Weighted cluster bounds for the Hubbard model on the cross-linked ladder at n = 1

Spin-½ electrons move on an infinite one-dimensional lattice with sites A and B in each cell. Each cell's bonds, with the far end's cell offset in brackets, are of three types:
  α (legs): A–A(1), B–B(1), with t = 1
  β (rungs): A–B, with t = 1
  γ (diagonals): A–B(1), B–A(1), with t = 0.5
Each site has five bonds.

  H = −Σ_bonds t T_ij + Σ_sites U d_i,

with T_ij = Σ_σ (c†_iσ c_jσ + h.c.), n_i = n_i↑ + n_i↓ and d_i = n_i↑ n_i↓. Here U = 2. There is n = 1 electron per site, and e is the ground-state energy per site. How well do clusters of 2 to 8 sites, and stars, bound e from below?

Bounds are rounded outwards (lower ones down, upper ones up), and levels are rounded down unless marked “about”. Unless stated otherwise, gaps and percentages come from the printed numbers.

Single bonds. Sharing each site's terms equally among its bonds writes H as a sum of two-site operators h.
  α, 2 per cell: h = −T_12 + 0.4(d_1 + d_2). With N = 0 to 4 electrons the lowest levels are 0, −1, 0.2 − 0.2√101 ≥ −1.8100, −0.6 and 0.8.
  β, 1 per cell: the same h as α.
  γ, 2 per cell: h = −0.5 T_12 + 0.4(d_1 + d_2). The levels are 0, −0.5, 0.2 − 0.2√26 ≥ −0.8199, −0.1 and 0.8.
The minima add, so e ≥ [2 × (−1.81) − 1.81 + 2 × (−0.8199)]/2 = −3.5349.

Stars. Give each site its own terms, with μ = 1, and half of each of its bonds. Its neighbours then enter through a single orbital 2, with hopping ½√(Σt²).
  Σt² = 3 × 1² + 2 × 0.5², so h = −√0.875 T_12 + 2 d_1 − n_1, with lowest levels 0, −0.5 − 0.75√2 ≥ −1.5607, −0.5 − 0.5√15 ≥ −2.4365, −0.5 − 0.75√2 ≥ −1.5607 and 0 for N = 0 to 4.
So e ≥ [2 × (−2.4365) + 1 × 2]/2 = −1.4365.

Upper bounds come from trial states. Uncorrelated sites, filled at random so as to minimize just the on-site terms, have energy 0. A Hartree–Fock state in a doubled cell (local spins up to 0.19, hardly any net spin) gives e ≤ −0.9497. Matrix-product states of bond dimension 16, 40 and 100 give e ≤ −0.9498, −0.9853 and −0.9971. A gap is the distance from a lower bound to −0.9971, relative to the energy 0.9971 gained over the uncorrelated sites.

Anderson's clusters. Averaging a ground state over the lattice's symmetries keeps its energy and gives equivalent terms equal means. All sites are equivalent. So if a cluster operator h has the same total coefficient, for each type of term, as one cell of H − μ Σ n_i, then 2e − 2μ = ⟨h⟩, which is at least the lowest level λ of h over all sectors of particle number and Sᶻ. Each bound has its own best μ, and a cluster's means refer to a mixture of the lowest states of h with the right density. The table gives the lower bound on e when each total is shared equally, and when the shares are optimized. Sites are named by position, so B1 is site B of cell 1.
row | sites | shape | bonds | largest sector | equal weights | optimized | gap | seconds
(a) | A0 B0 A1 | triangle | 1α 1β 1γ | 9 | −1.9943 | −1.8069 | 81% | <0.1
(b) | A0 B0 A1 B1 | complete graph | 2α 2β 2γ | 36 | −1.5705 | −1.5705 | 58% | <0.1
(c) | A0 B0 A1 B1 A2 | five triangles | 3α 2β 3γ | 100 | −1.3715 | −1.2475 | 25% | 0.3
(d) | A0 B0 A1 B1 A2 B2 | eight triangles | 4α 3β 4γ | 400 | −1.3066 | −1.2271 | 23% | 0.3
(e) | A0 B0 A1 B1 A2 B2 A3 | nine triangles | 5α 3β 5γ | 1225 | −1.2336 | −1.1500 | 15% | 2
(f) | A0 B0 A1 B1 A2 B2 A3 B3 | twelve triangles | 6α 4β 6γ | 4900 | −1.1557 | −1.0869 | 9.0% | 4
Optimized, (e) with 7 sites beats every equal-weight row.

Number the sites as listed, from 1. Row (a) has bonds α 13, β 12, γ 23. Its optimized weights, at μ = 3.17, round to
  h = −2 T_13 − T_12 − T_23 + 2 d_1 + 0.01 d_2 + 1.99 d_3 − 2.93 n_1 − 0.48 n_2 − 2.93 n_3.
With 0, 1, 2, … electrons the lowest levels are about 0.00, −5.34, −9.949, −9.954, −9.960, −9.75, −8.68. The proved minimum gives e ≥ [−9.9597 + 3.17 × 2]/2 ≥ −1.8099. A separate certificate, not shown, has less rounded coefficients, and its own minimum over all particle numbers gives −1.8069.

Row (c) has bonds α 13 24 35, β 12 34, γ 14 23 45. Its optimized weights, at μ = 1.37, round to
  h = −1.02 T_13 − 0.32 T_24 − 0.66 T_35 − 0.34 T_12 − 0.66 T_34 − 0.34 T_14 − 0.51 T_23 − 0.15 T_45 + 0.36 d_1 + 0.32 d_2 + 2.95 d_3 − 0.01 d_4 + 0.38 d_5 − 0.52 n_1 − 0.23 n_2 − 1.76 n_3 − 0.3 n_4 + 0.07 n_5.
The levels are about 0.00, −2.87, −5.02, −5.17, −5.231, −5.238, −5.238, −5.00, −4.65, −3.54, −1.48. The proved minimum gives e ≥ [−5.2384 + 1.37 × 2]/2 = −1.2492. A separate certificate with less rounded coefficients gives −1.2475.

Row (d) has bonds α 13 24 35 46, β 12 34 56, γ 14 23 36 45. Its optimized weights, at μ = 1.73, round to
  h = −2(T_13 + T_24 + T_35 + T_46)/4 − 0.32(T_12 + T_56)/2 − 0.68 T_34 − (T_14 + T_23 + T_36 + T_45)/4 + 1.21(d_1 + d_2 + d_5 + d_6)/4 + 2.79(d_3 + d_4)/2 − 1.27(n_1 + n_2 + n_5 + n_6)/4 − 2.19(n_3 + n_4)/2.
The levels are about 0.00, −2.37, −4.43, −4.89, −5.29, −5.64, −5.914, −5.908, −5.83, −5.35, −4.84, −4.03, −2.92. The proved minimum gives e ≥ [−5.9141 + 1.73 × 2]/2 ≥ −1.2271.

Row (f) has bonds α 13 24 35 46 57 68, β 12 34 56 78, γ 14 23 36 45 58 67. In its certificate, at μ = 1.45, h is the sum over rows of the coefficient times the average of the operators.
operators | equal share | mean at equal shares (uncertified) | optimized coefficient, rounded
T_ij on α bonds, total −2:
  T_13, T_24, T_57, T_68 | 2/3 | 0.97 | −1.08
  T_35, T_46 | 1/3 | 1.33 | −0.92
T_ij on β bonds, total −1:
  T_12, T_78 | 1/2 | 1.18 | −0.16
  T_34, T_56 | 1/2 | 0.47 | −0.84
T_ij on γ bonds, total −1:
  T_14, T_23, T_58, T_67 | 2/3 | 0.02 | −0.56
  T_36, T_45 | 1/3 | 0.001 | −0.44
d_i, total 4:
  d_1, d_2, d_7, d_8 | 1/2 | 0.16 | −0.03
  d_3, d_4, d_5, d_6 | 1/2 | 0.19 | 4.03
n_i, total −2.9:
  n_1, n_2, n_7, n_8 | 1/2 | 1.00 | −0.17
  n_3, n_4, n_5, n_6 | 1/2 | 1.00 | −2.73
The levels are about 0.00, −1.88, −3.58, −4.17, −4.72, −4.94, −5.073, −5.074, −5.075, −5.075, −5.074, −4.95, −4.79, −4.27, −3.68, −2.80, −1.80. The proved minimum gives e ≥ [−5.0751 + 1.45 × 2]/2 ≥ −1.0876. A separate certificate with less rounded coefficients gives −1.0869. Equal weights let ⟨T_12⟩ exceed ⟨T_34⟩ by 0.71, and the optimum brings both to about 0.66.

Reweighting (f) gains 0.0688, or 43% of its gap at equal weights. By the unrounded bounds of separate runs, reweighting only T_ij gives 38% of that gain, only d_i gives 2% and only n_i gives under 1%. Reweighting all but T_ij gives 6%, all but d_i gives 43% and all but n_i gives 40%.

The gap 0.0898 of (f) splits among the terms of H by the difference of their uncertified means:
term | coefficient per site | mean in the bound | in the best trial state | part of the gap
T_ij on α bonds | −1 | 1.108 | 1.020 | 0.088
T_ij on β bonds | −0.5 | 0.656 | 0.652 | 0.002
T_ij on γ bonds | −0.5 | 0.018 | 0.015 | 0.002
d_i | 2 | 0.179 | 0.178 | −0.002

Result: −1.0869 ≤ e ≤ −0.9971, a gap of 9.0%. The lower bound comes from the separate certificate for row (f). The best mean-field energy found, −0.9497, is too high by 0.0474 to 0.1372.